The 0–0 Franck–Condon factor for ³²S¹⁹F → ³²S¹⁹F⁺

In the photoionization of ³²S¹⁹F, each electronic state has a vibrational Hamiltonian H = −B d²/dρ² + V on ρ = r/rₑ > 0, where r is the bond length and z = 1 − 1/ρ. In cm⁻¹, for the reduced mass 11.917 u, without rotation or electron spin:

³²S¹⁹F (²Π): rₑ = 1.604 Å, B = 0.5498, V = 323000z² − 337000z³ − 300000z⁴ − 672000z⁵ + 8300000z⁶, fitted to CCSD(T)/def2-TZVPP energies from 1.41 to 1.95 Å.
³²S¹⁹F⁺ (³Σ⁻): rₑ = 1.512 Å, B = 0.6188, V = 424900z² − 457000z³ − 592000z⁴ − 1201000z⁵ + 15000000z⁶, fitted to CCSD(T)/def2-TZVPP energies from 1.33 to 1.82 Å.

Outside those ranges each V is only made to keep a single well. These rounded numbers define the problem. Use energy bounds to enclose q, the squared overlap in r of the two exact ground states. All claims are about this model, not about experiment.

Bounds, including any figure marked "at least", are rounded outwards (lower ones down, upper ones up), with Eckart's ε − L and α rounded up, and β − L down. Percentages, ratios and ⟨V⟩ (as ε less the kinetic energy) come from the printed numbers, but ε − L for several functions does not.

If a trial state has energy ε, and L ≤ E₀ and ε < β ≤ E₁, then Eckart's inequality limits its angle α from the ground state: sin²α ≤ (ε − L)/(β − L), in radians. A better L is Temple's, ε − σ²/(β − ε), where σ² is the energy variance. Kratzer's potential D(z − η)² supplies a first L, and β, through its levels D(1 − η)²(1 − g/n²), with g = D/B and n = v + ½ + √(g + ¼).

For ³²S¹⁹F, V ≥ 241600(z − 0.00033)² − 0.11 (g = 439430) gives L = 363.8, and V ≥ 242000(z − 0.0009)² − 1 gives β = 1087.7. The state ρ^764.8 exp(−763ρ) has kinetic energy 0.5498·763²/1528.6 = 209.392 and ⟨V⟩ ≈ 210.767, so ε ≤ 420.159. Then sin²α ≤ 56.4/723.9, and α ≤ 0.283. Its energy variance is 195.8, so Temple's bound is L = 419.864, which gives sin²α ≤ 0.295/667.8 and α ≤ 0.0211. On a grid, uncertified, α = 0.0056.

For ³²S¹⁹F⁺, V ≥ 314200(z − 0.00034)² − 0.2 (g = 507760) gives L = 440.1, and V ≥ 316000(z − 0.0011)² − 2 gives β = 1317. The state ρ^826.8 exp(−825ρ) has kinetic energy 0.6188·825²/1652.6 = 254.853 and ⟨V⟩ ≈ 256.264, so ε ≤ 511.117. Then sin²α ≤ 71.1/876.9, and α ≤ 0.289. Its energy variance is 285.1, so Temple's bound is L = 510.762, which gives sin²α ≤ 0.355/806.2 and α ≤ 0.0210. On a grid, uncertified, α = 0.0056.

In r the trial states decay as exp(−475.68579r) and exp(−545.63492r), and peak at 1.6078 and 1.5153 Å. With I(n, k) = Γ(n)/kⁿ their overlap is

I(1592.6, 1021.32071)/√(I(1530.6, 951.37158)·I(1654.6, 1091.26984)) ≈ 0.49730 ≈ cos 1.05031.

Angles between states obey the triangle inequality, so with Temple's bounds the exact states are 1.05031 ± 0.0421 apart, and 0.211 ≤ q ≤ 0.285. The table's later rows mix in neighbouring powers of ρ, equally on both sides, and θ is the angle between the two trial states.

functions | L from | ε − L of ³²S¹⁹F | α of ³²S¹⁹F | ε − L of ³²S¹⁹F⁺ | α of ³²S¹⁹F⁺ | θ | q | width/0.248429 | time
1 | Kratzer | 56.4 | 0.283 | 71.1 | 0.289 | 1.0503 | [0.00, 0.79] | 318% | –
1 | Temple | 0.295 | 0.0211 | 0.355 | 0.0210 | 1.05031 | [0.211, 0.285] | 30% | 7 ms
3 | Temple | 0.292 | 0.0210 | 0.354 | 0.0210 | 1.04999 | [0.212, 0.285] | 29% | 9 ms
5 | Temple | 0.000127 | 0.000437 | 0.000166 | 0.000454 | 1.0490443 | [0.2476, 0.2492] | 0.64% | 20 ms
7 | Temple | 4.49×10⁻⁶ | 8.21×10⁻⁵ | 8.17×10⁻⁶ | 0.000101 | 1.0490299 | [0.24825, 0.24858] | 0.13% | 20 ms
9 | Temple | 3.86×10⁻⁸ | 7.61×10⁻⁶ | 4.53×10⁻⁸ | 7.50×10⁻⁶ | 1.04902891 | [0.248402, 0.248429] | 0.011% | 30 ms

Three functions gain almost nothing over one. From 1 to 9 functions the sum of Temple's two gaps shrinks 7700000-fold, but that of the angles, which go as their square roots, only 2800-fold. In the last row ³²S¹⁹F contributes 50% of the total. Harmonic states exp(−a(r − rₑ)²/2), with a₁ = 297.913 and a₂ = 362.464 Å⁻² and centres 0.092 Å apart, would give q = [2√(a₁a₂)/(a₁ + a₂)]·exp(−0.092²a₁a₂/(a₁ + a₂)) ≈ 0.249373, too high by at least 0.00094. In the Franck–Condon approximation, at least 75.1% of the transitions leave ³²S¹⁹F⁺ vibrationally excited. The nine functions put the zero-point energies in [420.08060, 420.08061] and [511.02267, 511.02268], so it changes by an amount in [90.94206, 90.94208] cm⁻¹.

Gaps and ratios use the printed bounds unless stated. Intermediate decimals and uncertified values are each rounded from full precision.